Frenkel–Kontorova chain in the potential 0.6(1 − cos x) + 0.4(1 − cos 3x)

An infinite classical chain has atoms at real positions xᵢ, measured as phases of the substrate (radians in H), and H = Σ [W(xᵢ₊₁ − xᵢ) + V(xᵢ)], with W(d) = (d − a)²/2 and V(x) = 0.6(1 − cos x) + 0.4(1 − cos 3x). Bound the least energy per site, E₀, over all configurations and mean spacings, for a = 30°, 65°, 80°, 110°, 140° and 160°.

Bounds are rounded outwards (lower ones down, upper ones up). Gaps come from the printed bounds.

Give the link from x to y the energy W(y − x) + (V(x) + V(y))/2 + u(y) − u(x). For any bounded u the last two terms telescope, so the cheapest link bounds E₀ from below. The symmetry (x, y) → (−y, −x) allows an odd u, so take u = Σ bₘ sin mx, with m = 1 to n. A linear program chooses the bₘ, and interval arithmetic on a refined grid, with a bound on the curvature between its points, proves each minimum. By periodicity only |y − x − a| ≤ π matters.

For a = 30°, the trial state, from a search of periodic ones, has every x = 0°. It gives E₀ ≤ 0.13708, while states with mean steps of 51.4° and 60° lie 474% and 555% higher (such comparisons use unrounded energies, and omit rivals with periods over 7 sites, which can lie closer or slightly lower). With u = 0 a cheapest link runs from about −7° to 7°, and changes sin x by 0.24, which a chain cannot do on average. Percentages are relative to the upper bound.

n | bₘ | lower bound | gap
0 | – | 0.0698 | 49%
1 | 0.53 | 0.13706 | 0.015%

For a = 65°, the trial state has every x = 0°. It gives E₀ ≤ 0.64351, while states with mean steps of 72° and 51.4° lie 15% and 16% higher. With u = 0 a cheapest link runs from about −17° to 17°, and changes sin x by 0.58.

n | bₘ | lower bound | gap
0 | – | 0.320 | 50%
1 | 0.45 | 0.524 | 19%
2 | 0.5986, 0.1884 | 0.63728 | 0.97%
3 | 0.5701, 0.1704, 0.0267 | 0.63840 | 0.79%
5 | not listed | 0.64348 | 0.0047%

For a = 80°, the trial state takes x = 17.6°, 118.1°, 241.9°, 342.4° and repeats 360° further on, a mean step of 90°. It gives E₀ ≤ 0.71690, while states with mean steps of 72° and 102.9° lie 4.0% and 6.7% higher. With u = 0 a cheapest link runs from about −21° to 21°, and changes sin x by 0.72.

n | bₘ | lower bound | gap
0 | – | 0.478 | 33%
1 | 0.27 | 0.6522 | 9.0%
2 | 0.278, 0.027 | 0.6881 | 4.0%
3 | 0.3528, 0.1031, −0.0660 | 0.71073 | 0.86%
5 | not listed | 0.71681 | 0.013%

For a = 110°, the trial state takes x = 0°, 115.3°, 244.7° and repeats 360° further on, a mean step of 120°. It gives E₀ ≤ 0.60094, while states with mean steps of 102.9° and 90° lie 15% and 27% higher. With u = 0 a cheapest link runs from about 0° to 110°, and changes sin x by 0.94.

n | bₘ | lower bound | gap
0 | – | 0.429 | 29%
1 | 0.1826 | 0.5907 | 1.7%
2 | 0.1636, −0.0199 | 0.59167 | 1.5%
3 | 0.1414, −0.0245, −0.0645 | 0.60082 | 0.020%

For a = 140°, the trial state takes x = 115.3°, 244.7°, 360° and repeats 360° further on, a mean step of 120°. It gives E₀ ≤ 0.64663, while states with mean steps of 144° and 154.3° lie 19% and 28% higher. With u = 0 a cheapest link runs from about −119° to 7°, and changes sin x by 1.0.

n | bₘ | lower bound | gap
0 | – | 0.491 | 24%
1 | 0.13 | 0.6141 | 5.0%
2 | 0.1061, −0.0334 | 0.6161 | 4.7%
3 | 0.1385, −0.0284, 0.1135 | 0.64655 | 0.012%

For a = 160°, the trial state takes x = 0°, 134.2°, 339.4°, 471.9°, 608.1°, 740.6°, 945.8° and repeats 1080° further on, a mean step of 154.3°. It gives E₀ ≤ 0.80095, while states with mean steps of 144° and 120° lie 0.79% and 3.6% higher. With u = 0 a cheapest link runs from about −125° to 12°, and changes sin x by 1.0.

n | bₘ | lower bound | gap
0 | – | 0.604 | 25%
1 | 0.097 | 0.698 | 13%
2 | 0.0723, −0.0453 | 0.7025 | 12%
3 | 0.071, −0.072, 0.073 | 0.7658 | 4.4%
5 | not listed | 0.7850 | 2.0%
8 | not listed | 0.80077 | 0.022%

The lower bounds took 6 s.